Closed-walk bounds for the Kitaev model on a modulated honeycomb lattice, K = (1, 2, 3, 3)

Spins 1/2, with their three Pauli matrices Γ, sit on an infinite honeycomb lattice with a periodic pattern of couplings. Its 2D cell has eight sites (A, B1 to B3, C1 to C3, D), and C2(1,−1) is C2 shifted by (1,−1) cells. Each cell's twelve bonds form four symmetry classes:
class 1, K₁ = 1: A–B1, A–B2, A–B3 (making three-arm stars)
class 2, K₂ = 2: B1–C1, B2–C2(1,−1), B3–C3 (making dimers)
class 3, K₃ = 3: C1–D(0,−1), C2–D, C3–D (making three-arm stars)
class 4, K₄ = 3: B1–C2, B2–C3(0,−1), B3–C1(1,0) (making dimers)
A site uses a different Γ for each of its bonds in H = Σ K ΓᵢΓⱼ. Bound the ground-state energy per site, e, without assuming a flux sector.

Bounds are rounded outwards (lower ones down, upper ones up). Gaps come from the printed bounds.

Kitaev's mapping turns H into free Majorana fermions with conserved bond signs uᵢⱼ = −uⱼᵢ = ±1. For the best signs, e = −⟨|ε|⟩/2, averaged over the eigenvalues ε of Mᵢⱼ = iKuᵢⱼ. Row sums show |ε| ≤ 9. The moments μₙ = ⟨εⁿ⟩ count closed walks, and odd loops cancel against their reverses. Let w₁, w₂, w₃, w₄, w₅, w₆ be the mean product of iu around these loops, from −1 (π flux) to 1:
w₁: B1–C1–B3(−1,0)–C3(−1,0)–B2(−1,1)–C2, one hexagon a cell
w₂: A–B1–C2–D–C3–B3, three hexagons a cell
w₃: A–B1–C2–D–C3–B2(0,1)–C2(1,0)–B1(1,0)–C1(1,0)–B3, three decagons a cell
w₄: A–B2–C3(0,−1)–D(0,−1)–C1–B1–C2–D–C3–B3, three decagons a cell
w₅: A–B1–C1–B3(−1,0)–C3(−1,0)–B2(−1,1)–C2–D–C3–B3, three decagons a cell
w₆: A–B1–C2–D–C1(0,1)–B1(0,1)–A(0,1)–B2(0,1)–C3–B3, three decagons a cell
With ΣK² = 3 at A, 14 at B1, 22 at C1 and 27 at D,
  μ₂ = 69/4
  μ₄ = 2241/4
  μ₆ = 43125/2 + 324w₁ + 243w₂
  μ₈ = 3575553/4 + 29808w₁ + 22356w₂
  μ₁₀ = 153976149/4 + 2023380w₁ + 1499715w₂ + 21870w₃ + 21870w₄ + 9720w₅ + 2430w₆

Cauchy–Schwarz gives e ≥ −√μ₂/2 ≥ −2.0767. An even polynomial that touches t = |ε| from above at 5/2 and 13/2 uses more:
  1643525 + 386364t² − 7248t⁴ + 64t⁶ − 1516320t = (2t − 5)²(2t − 13)²(389 + 72t + 4t²) ≥ 0.
Averaging gives 1516320⟨|ε|⟩ ≤ 5627612 + 20736w₁ + 15552w₂, which is at most 5663900, at w₁ = 1 and w₂ = 1. So e ≥ −283195/151632 > −1.8677.

For a trial sector, take u = 1 along each bond as listed. Then w₁ = 1, w₂ = 1, w₃ = 1, w₄ = 1, w₅ = 1 and w₆ = 1, and this sector has μ₄ = 2241/4 and μ₆ = 44259/2. Hölder's inequality gives e ≤ −√(μ₂³/μ₄)/2 ≤ −1.5134, and polynomials under |ε| of degree 8, 12, 16 and 60 give −1.7034, −1.7469, −1.7672 and −1.8048. An uncertified band sum is −1.8057.

Any even polynomial above |ε| on [0, 9] bounds e from below once every loop is given its worst flux. A linear program picks one of each degree, and Sturm's theorem checks it. The last two columns describe the uncertified optimum, and like the gap they use the loop relations.
degree | loop types | e ≥ | with loop relations | relative gap to −1.8048 | touches at t | w₁, w₂, w₃, w₄
2 | 0 | −2.0767 | −2.0767 | 15% | 4.2 | –
4 | 0 | −1.9750 | −1.9750 | 9.4% | 3.6, 9.0 | –
6 | 2 | −1.8675 | −1.8675 | 3.5% | 2.5, 6.4 | 1, 1
8 | 2 | −1.8569 | −1.8569 | 2.9% | 2.4, 6.2, 9.0 | 1, 1
10 | 6 | −1.8331 | −1.8331 | 1.6% | 1.9, 4.6, 6.8 | 1, 1, 1, 1
12 | 10 | −1.8292 | −1.8284 | 1.3% | 1.7, 4.4, 6.7, 9.0 | 1, 1, 1, 1
14 | 30 | −1.8203 | −1.8181 | 0.74% | 1.4, 3.7, 6.0, 7.0 | 1, 1, 1, 1
16 | 58 | −1.8191 | −1.8163 | 0.64% | 1.3, 3.6, 5.9, 7.0, 9.0 | 1, 1, 1, 1
18 | 188 | −1.8166 | −1.8105 | 0.32% | 1.1, 3.1, 4.8, 6.4, 7.1 | 1, 1, 1, 1
The 12384 loop relations at degree 18 are among the linear inequalities that follow when two loops' signs fix that of a third.

The best lower bound is the table's entry for degree 18 with loop relations, from a separate polynomial that isn't printed. So −1.8105 ≤ e ≤ −1.8048. At degree 18 with the loop relations, w₁ ≤ 0.56 would force e ≥ −1.8047, so over 78% of those hexagons have zero flux; and w₂ ≤ 0.68 would force e ≥ −1.8046, so over 84% of those hexagons have zero flux; and w₃ ≤ 0.56 would force e ≥ −1.8047, so over 78% of those decagons have zero flux. Only w₁, w₂ and w₃ were tested in this way.